Cluster expansion of a lattice gas on the fcc lattice: how to share the energy among clusters

The infinite fcc lattice consists of the integer points (x, y, z) with x + y + z even, with metric R² = x² + y² + z². Each site has an occupation n = 0 or 1, and H = Σ V nᵢnⱼ + Σ W nᵢnⱼnₖ − Σ μ nᵢ, counting each pair once, with couplings labelled by symmetry class. W acts on every image of the equilateral triangle (0,0,0), (1,1,0), (1,0,1) (8 per site).

class | R² | example | pairs per site
1 | 2 | (0,0,0) to (1,1,0) | 6

Bound the ground-state energy per site, E₀, for (V₁, W, μ) = (2, 1, 8), (5, −1, 12) and (8, −1, 58).

With spatial averages θ = ⟨n⟩, P = ⟨nᵢnⱼ⟩ and T = ⟨nᵢnⱼnₖ⟩, the energy per site is E = 6V₁P₁ + 8WT − μθ. If a cluster's energy ε averages to E over its symmetry images, then E₀ ≥ min ε. Equal shares divide each coefficient by the number of such terms in the cluster. Optimized shares, from a linear program, move weight between terms that are congruent under the lattice's symmetries. Consistent marginals also allow differences of congruent products that are not in H, which average to zero too. Every bound is checked exactly on all states. The clusters need not be nested, and a site's letter also stands for its value.

sites | cluster | terms in θ, P₁, T | states up to symmetry
6 | a (1,0,−1), b (1,−1,0), c (0,0,0), d (2,0,0), e (1,1,0), f (1,0,1) | 6, 12, 8 | 10
7 | a (1,0,−1), b (1,−1,0), c (0,0,0), d (2,0,0), e (1,1,0), f (1,0,1), g (0,1,1) | 7, 15, 11 | 40
10 | a (0,0,0), b (1,1,0), c (2,2,0), d (1,0,1), e (0,1,1), f (2,1,1), g (1,2,1), k (2,0,2), l (1,1,2), m (0,2,2) | 10, 24, 20 | 90
13 | a (1,0,−1), b (0,1,−1), c (2,1,−1), d (1,2,−1), e (0,0,0), f (2,0,0), g (1,1,0), k (0,2,0), l (2,2,0), m (1,0,1), o (0,1,1), p (2,1,1), r (1,2,1) | 13, 36, 32 | 288
14 | a (0,0,0), b (2,0,0), c (1,1,0), d (0,2,0), e (2,2,0), f (1,0,1), g (0,1,1), k (2,1,1), l (1,2,1), m (0,0,2), o (2,0,2), p (1,1,2), r (0,2,2), s (2,2,2) | 14, 36, 32 | 554

The 7-site cluster can be checked by hand. The table below lists its states up to symmetry, with their sums of the terms in θ, P₁, T, and their energies.
For (2, 1, 8), equal shares for (θ, P₁, T) are (−8/7, 4/5, 8/11), which gives ε₁ ≥ −92/35. Adding −(6/7)g − (6/7)(c + e + f) + (8/7)(a + b + d) + (6/5)(cg + eg + fg) + (6/5)(ce + cf + ef) − (4/5)(ac + ae + bc + bf + de + df) − (4/5)(ab + ad + bd), which averages to 0, gives ε₁′ ≥ −2.
For (5, −1, 12), equal shares are (−12/7, 2, −8/11), which gives ε₂ ≥ −24/7. Adding −(9/7)g − (9/7)(c + e + f) + (12/7)(a + b + d) + (cg + eg + fg) + (ce + cf + ef) − (4/33)(ac + ae + bc + bf + de + df) − (58/33)(ab + ad + bd), which averages to 0, gives ε₂′ ≥ −3.
For (8, −1, 58), equal shares are (−58/7, 16/5, −8/11), which gives ε₃ ≥ −9344/385. Better shares, whose longer fractions are not listed, reach −43/2.

abcdefg | sums of its terms | 385ε₁ | 11ε₁′ | 77ε₂ | 33ε₂′ | 385ε₃
0000000 | 0, 0, 0 | 0 | 0 | 0 | 0 | 0
0000001 | 1, 0, 0 | −440 | −22 | −132 | −99 | −3190
0000010 | 1, 0, 0 | −440 | −22 | −132 | −99 | −3190
0000011 | 2, 1, 0 | −572 | −22 | −110 | −99 | −5148
0000110 | 2, 1, 0 | −572 | −22 | −110 | −99 | −5148
0000111 | 3, 3, 1 | −116 | 8 | 10 | −24 | −6154
0001000 | 1, 0, 0 | −440 | 0 | −132 | 0 | −3190
0001001 | 2, 0, 0 | −880 | −22 | −264 | −99 | −6380
0001010 | 2, 1, 0 | −572 | −22 | −110 | −37 | −5148
0001011 | 3, 2, 0 | −704 | −22 | −88 | −37 | −7106
0001110 | 3, 3, 1 | −116 | −14 | 10 | 1 | −6154
0001111 | 4, 5, 2 | 340 | 16 | 130 | 76 | −7160
0010110 | 3, 3, 1 | −116 | 8 | 10 | −24 | −6154
0010111 | 4, 6, 4 | 1208 | 76 | 172 | 102 | −6488
0011000 | 2, 0, 0 | −880 | −22 | −264 | −99 | −6380
0011001 | 3, 1, 0 | −1012 | −22 | −242 | −99 | −8338
0011010 | 3, 2, 0 | −704 | −22 | −88 | −37 | −7106
0011011 | 4, 4, 1 | −248 | 8 | 32 | 38 | −8112
0011110 | 4, 5, 2 | 340 | 16 | 130 | 76 | −7160
0011111 | 5, 8, 5 | 1664 | 84 | 292 | 202 | −7494
0101000 | 2, 1, 0 | −572 | 0 | −110 | 8 | −5148
0101001 | 3, 1, 0 | −1012 | −22 | −242 | −91 | −8338
0101010 | 3, 3, 1 | −116 | −14 | 10 | 9 | −6154
0101011 | 4, 4, 1 | −248 | −14 | 32 | 9 | −8112
0101100 | 3, 2, 0 | −704 | −22 | −88 | −29 | −7106
0101101 | 4, 3, 0 | −836 | −22 | −66 | −29 | −9064
0101110 | 4, 5, 2 | 340 | −6 | 130 | 47 | −7160
0101111 | 5, 7, 3 | 796 | 24 | 250 | 122 | −8166
0111100 | 4, 4, 0 | −528 | −22 | 88 | 33 | −7832
0111101 | 5, 6, 1 | −72 | 8 | 208 | 108 | −8838
0111110 | 5, 8, 4 | 1384 | 32 | 348 | 160 | −7214
0111111 | 6, 11, 7 | 2708 | 100 | 510 | 286 | −7548
1101000 | 3, 3, 1 | −116 | 8 | 10 | 0 | −6154
1101001 | 4, 3, 1 | −556 | −14 | −122 | −99 | −9344
1101010 | 4, 5, 2 | 340 | −6 | 130 | 1 | −7160
1101011 | 5, 6, 2 | 208 | −6 | 152 | 1 | −9118
1101110 | 5, 8, 4 | 1384 | 10 | 348 | 77 | −7214
1101111 | 6, 10, 5 | 1840 | 40 | 468 | 152 | −8220
1111110 | 6, 12, 8 | 3296 | 64 | 608 | 204 | −6596
1111111 | 7, 15, 11 | 4620 | 132 | 770 | 330 | −6930

For (2, 1, 8), take particles only where y ≡ 0 mod 2 (2-site cell, L1₀ order). Its moments (θ, P₁, T) are (1/2, 1/6, 0), so E₀ ≤ −2. The table gives a lowest state of each cluster under equal shares, and its lower bounds. Gaps, in brackets, are relative to the ordering energy (a uniformly random configuration’s energy minus this one’s), 2. Consistent marginals gain nothing over optimized shares on these clusters. An entry “same” repeats the bound to its left.

sites | lowest state | equal | optimized
6 | 001100 | −8/3 (33%) | same
7 | 0011001 | −92/35 (31%) | −2
10 | 1010000101 | −16/5 (60%) | −2
13 | 0000110110000 | −32/13 (23%) | −2
14 | 11011000011011 | −32/7 (129%) | −2

So E₀ = −2. On 7 sites equal shares pick 0011001, which, averaged over the cluster's symmetries, gives ⟨c⟩ = 1/3 but ⟨g⟩ = 1, although these are congruent.

For (5, −1, 12), take particles only at (0,0,0), with periods (2,0,0), (0,2,0), (0,0,2) (4-site cell, L1₂ order). Its moments are (1/4, 0, 0), so E₀ ≤ −3. Gaps, in brackets, are relative to the ordering energy, 1/2 + 3 = 7/2. Consistent marginals gain nothing over optimized shares on these clusters.

sites | lowest state | equal | optimized
6 | 001100 | −4 (29%) | same
7 | 0001001 | −24/7 (12%) | −3
10 | 1010000101 | −24/5 (51%) | −3
13 | 0000110110000 | −48/13 (20%) | −3
14 | 11011000011011 | −48/7 (110%) | −3

So E₀ = −3.

For (8, −1, 58), take vacancies only at (0,0,0), with periods (2,0,0), (0,2,0), (0,0,2) (4-site cell, L1₂ order). Its moments are (3/4, 1/2, 1/4), so E₀ ≤ −43/2. Gaps, in brackets, are relative to the ordering energy, −18 + 43/2 = 7/2. Consistent marginals gain nothing over optimized shares on these clusters.

sites | lowest state | equal | optimized
6 | 011110 | −68/3 (33%) | same
7 | 1101001 | −9344/385 (79%) | −43/2
10 | 1010110101 | −134/5 (151%) | −43/2
13 | 0110110110110 | −976/39 (101%) | −43/2
14 | 11011000011011 | −232/7 (333%) | −43/2

So E₀ = −43/2.

The linear programs for the two largest clusters took 0.1 s on 13 sites and 0.2 s on 14 sites.